The 5fσ level of MgH¹²⁺ at R = 2.5 bohr

An electron in ℝ³ has H = −½Δ − 12/r_A − 1/r_B in atomic units, with A and B fixed 2.5 apart. In ξ = (r_A+r_B)/2.5 and η = (r_B−r_A)/2.5, 5fσ has axial angular momentum m = 0, one node in ξ and 3 nodes in η. We enclose the 5fσ eigenvalue E.

Bounds are rounded outwards (lower ones down, upper ones up). Gaps and percentages come from the printed numbers, unless stated otherwise.

At R = 0 the level is the 5f state of charge 13, at −169/50. 2sσ, 3pσ, 4dσ and 5fσ never cross, so at large R they end at −18 (n = 2 on A), −8 (n = 3 on A), −9/2 (n = 4 on A) and −72/25 (n = 5 on A), 5fσ with parabolic numbers n₁ = 1, n₂ = 3.

With E = −(8/25)p², 2r_Ar_B(H−E) splits into
X = −∂(ξ²−1)∂ + p²(ξ²−1) − 32.5ξ on ξ > 1 and Y = −∂(1−η²)∂ + p²(1−η²) − 27.5η on |η| < 1.
Let α be X's second eigenvalue, and β Y's fourth. Both grow with p, and they cancel at the p of 5fσ. So any p and λ with α ≥ λ ≥ −β prove E ≥ −(8/25)p², and the reverse inequalities prove the reverse.

For a lower bound take p = 3.28 and λ = −23.6, and put ν = 32.5/2p = 1625/328 and x = 6.56(ξ−1). Expand in Laguerre functions, f = e^(−x/2) Σ cₖLₖ(x). X is the diagonal 13.12(k+1/2) − ν(ν−1) − 32.5, plus D†D with D = x d/dx + x/2 − 1297/328. D†D is a sum of squares that link neighbouring k. Dropping the squares that reach k ≥ 4 can only lower X + 23.6. It leaves a diagonal tail ≥ 30.5 and this form, exact in the proof and rounded here:
−21.93c₀² − 8.811c₁² + 4.309c₂² + 17.43c₃² + (3.954c₀ + c₁)² + (2.954c₁ + 2c₂)² + (1.954c₂ + 3c₃)².
Gaussian elimination, here and below on the exact form, gives the pivots −6.29 (c₀), 3.40 (c₁), 1.86 (c₂), 8.00 (c₃). Each negative one counts an eigenvalue under λ, and with one negative pivot, α ≥ −23.6.

On series Σ (2l+1)uₗPₗ(η) of Legendre polynomials, Y − 23.6 has the form Σ [(2l+1)(l²+l−51.1)uₗ² + 27.5(l+1)(uₗ−uₗ₊₁)² + 10.7584(l+1)(l+2)(uₗ−uₗ₊₂)²/(2l+3)]. Dropping the squares that reach l ≥ 9 leaves a tail ≥ 38.9 and this symmetric 9×9 band matrix:
l | diagonal | to l+1 | to l+2 | pivot
0 | −16.43 | −27.5 | −7.172 | −16.4
1 | −51.89 | −55 | −12.91 | −5.85
2 | −62.38 | −82.5 | −18.44 | 256
3 | −44.38 | −110 | −23.91 | −16.5
4 | 15.38 | −137.5 | −29.34 | 735
5 | 129.1 | −165 | −34.76 | 163
6 | 308.7 | −192.5 | −40.16 | 142
7 | 520.8 | −220 | – | 150
8 | 615.5 | – | – | 64.4
With 3 negative pivots, β ≥ 23.6 and E ≥ −(8/25)(3.28)² ≥ −3.443.

For an upper bound keep every square, but set the coefficients with k ≥ 4 or l ≥ 9 to zero, which can only raise α and β. At p = 3.25, λ = −23.8 and ν = 5, X + 23.8 gives
−22.2c₀² − 9.2c₁² + 3.8c₂² + 16.8c₃² + (4c₀ + c₁)² + (3c₁ + 2c₂)² + (2c₂ + 3c₃)² + c₃²,
with pivots −6.20 (c₀), 3.38 (c₁), 1.15 (c₂), −4.47 (c₃), so α < −23.8. Y − 23.8 gives Σ [(2l+1)(l²+l−51.3)uₗ² + 27.5(l+1)(uₗ−uₗ₊₁)² + 10.5625(l+1)(l+2)(uₗ−uₗ₊₂)²/(2l+3)]:
l | diagonal | to l+1 | to l+2 | pivot
0 | −16.76 | −27.5 | −7.042 | −16.8
1 | −52.73 | −55 | −12.68 | −7.60
2 | −63.85 | −82.5 | −18.11 | 188
3 | −46.45 | −110 | −23.47 | −25.8
4 | 12.71 | −137.5 | −28.81 | 487
5 | 125.8 | −165 | −34.13 | 144
6 | 304.8 | −192.5 | −39.43 | 110
7 | 561.9 | −220 | – | 62.3
8 | 908.9 | – | – | −583
With 4 negative pivots, β < 23.8 and E < −3.380.

Keeping N Laguerre and L Legendre terms, and tuning p, gives these bounds on E. The spreads are the distances between the two bounds on α, and on β, at the true p.
N | L | α spread | β spread | lower | upper | gap/(−E) | time
0 | 0 | – | – | −22.2 | none | – | 6 ms
3 | 5 | 0.8 | 16 | −5.54 | −2.73 | 83% | 10 ms
3 | 7 | 0.8 | 3 | −3.69 | −3.25 | 13% | 8 ms
4 | 9 | 0.009 | 0.2 | −3.423 | −3.393 | 0.88% | 6 ms
4 | 11 | 0.009 | 0.002 | −3.3987 | −3.3972 | 0.044% | 9 ms
5 | 13 | 1×10⁻⁸ | 5×10⁻⁶ | −3.39765505 | −3.39765443 | 1.8×10⁻⁵% | 8 ms
5 | 15 | 1×10⁻⁸ | 5×10⁻⁹ | −3.3976544706 | −3.3976544684 | 6.5×10⁻⁸% | 7 ms
The first row, with no squares, solves 6p + 16.25/p − 264.0625/p² = 48. With long cuts but one whole group of squares omitted, the bound is −10.6 without 27.5(1−η) (212% too low), −4.94 without p²(1−η²) (45% too low) and −4.32 without D†D (27% too low).

Uncertified, the eigenfunctions of X and Y for 5fσ have ⟨ξ⟩ = 1.576, ⟨ξ²⟩ = 2.782, ⟨η⟩ = −0.122 and ⟨η²⟩ = 0.342. So ⟨1/r_A⟩ = (4/5)(1.576 − 0.122)/(2.782 − 0.342) = 0.477, ⟨1/r_B⟩ = (4/5)(1.576 + 0.122)/(2.782 − 0.342) = 0.557. Their unrounded values give ⟨−½Δ⟩ = 2.88 and, by the virial theorem, dE/dR = 0.21.

Changing B's charge at R = 2.5, cuts that reach a gap of 0.01% before rounding give:
Z_B | p | N | L | E
0 | 3.0 | 5 | 12 | [−2.8801, −2.8799]
0.25 | 3.1 | 5 | 11 | [−3.0032, −3.0029]
0.5 | 3.1 | 5 | 11 | [−3.1302, −3.1298]
0.75 | 3.2 | 5 | 11 | [−3.2615, −3.2612]
1 | 3.3 | 5 | 11 | [−3.3979, −3.3976]
1.25 | 3.3 | 5 | 11 | [−3.5400, −3.5397]
1.5 | 3.4 | 5 | 11 | [−3.6885, −3.6882]